Handy–Bessis bounds for the double well x¹⁰ + 6x⁸ − 3x⁶ − 0.25x⁴

A particle on the whole line has H = ½p² + V, with V = x¹⁰ + 6x⁸ − 3x⁶ − 0.25x⁴ and ħ = m = 1. V has local minima of −0.0682 at x ≈ ±0.629; a local maximum of 0 at x = 0. Bound the lowest level, E₀.

Bounds, including derived ones, are rounded outwards (lower ones down, upper ones up). Widths come from the printed numbers.

The lowest state has no node, so μₜ = ∫xᵗψ dx are the moments of a positive measure. For a test function h, (H − E)h = R with
  R = −0.5h″ + (x¹⁰ + 6x⁸ − 3x⁶ − 0.25x⁴ − E)h.
At E = E₀, ∫Rψ dx = 0. Taking h = xᵗ for even t gives
  μₜ₊₁₀ + 6μₜ₊₈ − 3μₜ₊₆ − 0.25μₜ₊₄ − Eμₜ − 0.5t(t − 1)μₜ₋₂ = 0
With μ₀ = 1, in terms of E, μ₂, μ₄, μ₆ and μ₈,
  μ₁₀ = E + 0.25μ₄ + 3μ₆ − 6μ₈
  μ₁₂ = 1 − 6E + Eμ₂ − 1.5μ₄ − 17.75μ₆ + 39μ₈
  μ₁₄ = −6 + 39E + 6μ₂ − 6Eμ₂ + 9.75μ₄ + Eμ₄ + 115.5μ₆ − 251.75μ₈
  μ₁₆ = (624 − 4028E − 576μ₂ + 624Eμ₂ − 767μ₄ − 96Eμ₄ − 11928μ₆ + 16Eμ₆ + 26016μ₈)/16
  μ₁₈ = (−4028 + 26016E + 3744μ₂ − 4028Eμ₂ + 5064μ₄ + 624Eμ₄ + 77489μ₆ − 96Eμ₆ − 168024μ₈ + 16Eμ₈)/16

Their Hankel matrix must be positive. For instance,
  μ₆μ₁₀ − μ₈² = Eμ₆ + 0.25μ₄μ₆ + 3μ₆² − 6μ₆μ₈ − μ₈² ≥ 0
  μ₈μ₁₂ − μ₁₀² = (−16E² − 8Eμ₄ − 96Eμ₆ + 16μ₈ + 96Eμ₈ + 16Eμ₂μ₈ − μ₄² − 24μ₄μ₆ + 24μ₄μ₈ − 144μ₆² + 292μ₆μ₈ + 48μ₈²)/16 ≥ 0
Where that fails, some h has R > 0, which the integral above forbids at E₀. At E = 0.3,
  h = x⁴ − 7x² + 14
  h″ = 12x² − 14
  R = x¹⁴ − x¹² − 31x¹⁰ + 104.75x⁸ − 40.25x⁶ − 3.8x⁴ − 3.9x² + 2.8
R is positive, with minimum 0.33 at x ≈ ±0.671. As h > 0 too, the local energy E + R/h exceeds E, and E₀ > 0.3 (Barta).
At E = 1.3,
  h = x⁶ − 10x⁴ + 35x² − 28
  h″ = 30x⁴ − 120x² + 70
  R = x¹⁶ − 4x¹⁴ − 28x¹² + 211.75x¹⁰ − 270.5x⁸ + 73.95x⁶ + 5x⁴ + 14.5x² + 1.4
R is positive, with minimum 1.4 at x = 0. Here h changes sign at x ≈ ±1.06. Kept only where h < 0, so that hR < 0, the test function is a trial state of energy below E, so E₀ < 1.3.
The table has the best bounds found as more moments are used, each with an exactly checked h. Diagonalization guides the search for E. The interval's width is relative to the first excitation energy, E₁ − E₀ ≈ 2.61.

moments up to | largest parity block | E₀ | width | seconds
x¹⁰ | 3 | ≥ −0.1 | — | 0.02
x¹² | 4 | ≥ −0.1 | — | 0.02
x¹⁴ | 4 | ≥ 0.46 | — | 0.02
x¹⁶ | 5 | [0.77, 1.15] | 0.15 | 0.03
x²⁰ | 6 | [0.78, 0.898] | 0.045 | 0.04
x²⁴ | 7 | [0.869, 0.898] | 0.011 | 0.05
x²⁸ | 8 | [0.8716, 0.8760] | 0.0017 | 0.05
x³² | 9 | [0.87464, 0.8755] | 3.3×10⁻⁴ | 0.08
x⁴⁰ | 11 | [0.874885, 0.874905] | 7.7×10⁻⁶ | 0.1

Any positive factor may multiply both the measure and the test function, which changes the recursion. With moments up to x²⁰, and factors scaled to the diagonalized state's size:

factor | E₀ | width
exp(−0.5x²) | [0.82, 0.909] | 0.034
exp(−1.4x²) | [0.853, 0.96] | 0.041
exp(−3x²) | [0.79, 0.907] | 0.045
exp(−0.6x⁴) | [0.8721, 0.886] | 0.0053
exp(−1.5x⁴) | [0.841, 0.881] | 0.015
exp(−4x⁴) | ≤ 1.16 | —

With the factor exp(−0.6x⁴),
  R = −0.5h″ + 2.4x³h′ + (x¹⁰ + 6x⁸ − 5.88x⁶ − 0.25x⁴ + 3.6x² − E)h
  μₜ₊₁₀ + 6μₜ₊₈ − 5.88μₜ₊₆ − 0.25μₜ₊₄ + 1.2(2t + 3)μₜ₊₂ − Eμₜ − 0.5t(t − 1)μₜ₋₂ = 0
At E = 0.871,
  h = x⁸ − 3.75x⁶ + 5.08x⁴ − 6.13x² + 7.035
  h′ = 8x⁷ − 22.5x⁵ + 20.32x³ − 12.26x
  h″ = 56x⁶ − 112.5x⁴ + 60.96x² − 12.26
  R = x¹⁸ + 2.25x¹⁶ − 23.3x¹⁴ + 46.15x¹² − 35.8779x¹⁰ + 8.6134x⁸ + 2.48895x⁶ − 1.42543x⁴ + 0.18523x² + 0.002515
R is positive, with minimum 0.0025 at x = 0. Also h > 0, so E₀ > 0.871.
At E = 0.89,
  h = x¹⁰ − 9x⁸ + 27x⁶ − 34.4x⁴ + 41.2x² − 46.4
  h′ = 10x⁹ − 72x⁷ + 162x⁵ − 137.6x³ + 82.4x
  h″ = 90x⁸ − 504x⁶ + 810x⁴ − 412.8x² + 82.4
  R = x²⁰ − 3x¹⁸ − 32.88x¹⁶ + 180.27x¹⁴ − 294.11x¹² + 190.232x¹⁰ − 63.046x⁸ + 36.422x⁶ − 16.704x⁴ + 2.692x² + 0.096
R is positive, with minimum 0.096 at x = 0. Here h changes sign at x ≈ ±1.37, so E₀ < 0.89.

moments up to | E₀ with this factor | width | seconds
x¹⁰ | ≥ −0.1 | — | 0.02
x¹² | [−0.1, 1.35] | 0.56 | 0.03
x¹⁴ | [0.58, 1.35] | 0.30 | 0.04
x¹⁶ | [0.58, 1.00] | 0.16 | 0.03
x²⁰ | [0.8721, 0.886] | 0.0053 | 0.04
x²⁴ | [0.8724, 0.87535] | 0.0011 | 0.05
x²⁸ | [0.87483, 0.87533] | 1.9×10⁻⁴ | 0.08
x³² | [0.874858, 0.874901] | 1.6×10⁻⁵ | 0.08
x⁴⁰ | [0.8748931, 0.87489389] | 3.0×10⁻⁷ | 0.1

Let E* be the lowest level for odd states. With test functions x exp(−0.6x⁴) h,
  R = −0.5h″ + (2.4x³ − x⁻¹)h′ + (x¹⁰ + 6x⁸ − 5.88x⁶ − 0.25x⁴ + 6x² − E)h
  μₜ₊₁₀ + 6μₜ₊₈ − 5.88μₜ₊₆ − 0.25μₜ₊₄ + 1.2(2t + 5)μₜ₊₂ − Eμₜ − 0.5t(t + 1)μₜ₋₂ = 0
  μ₁₀ = E − 6μ₂ + 0.25μ₄ + 5.88μ₆ − 6μ₈
  μ₁₂ = 3 − 6E + 36μ₂ + Eμ₂ − 12.3μ₄ − 35.03μ₆ + 41.88μ₈
  μ₁₄ = (−45000 + 104700E − 603200μ₂ − 15000Eμ₂ + 188175μ₄ + 2500Eμ₄ + 572886μ₆ − 715775μ₈)/2500
At E = 3.38,
  h = x⁸ − 4x⁶ + 6.6x⁴ − 8.35x² + 7.4
  h′ = 8x⁷ − 24x⁵ + 26.4x³ − 16.7x
  h″ = 56x⁶ − 120x⁴ + 79.2x² − 16.7
  R = x¹⁸ + 2x¹⁶ − 23.28x¹⁴ + 54.52x¹² − 55.308x¹⁰ + 6.868x⁸ + 39.0555x⁶ − 30.338x⁴ + 6.623x² + 0.038
R is positive, with minimum 0.020 at x ≈ ±0.730. Also h > 0, so E* > 3.38.
At E = 3.493,
  h = x¹⁰ − 7x⁸ + 18.05x⁶ − 24.4x⁴ + 28.46x² − 24.47
  h′ = 10x⁹ − 56x⁷ + 108.3x⁵ − 97.6x³ + 56.92x
  h″ = 90x⁸ − 392x⁶ + 541.5x⁴ − 292.8x² + 56.92
  R = x²⁰ − x¹⁸ − 29.83x¹⁶ + 124.81x¹⁴ − 192.324x¹² + 105.3565x¹⁰ + 29.6062x⁸ − 54.92005x⁶ + 19.6647x⁴ − 2.23078x² + 0.09371
R is positive, with minimum 0.014 at x ≈ ±0.752. Here h changes sign at x ≈ ±1.52, so E* < 3.493.
Moments up to x⁴⁰ put E* in [3.4838452, 3.48384713], and E* − E₀ in [2.60895131, 2.60895403].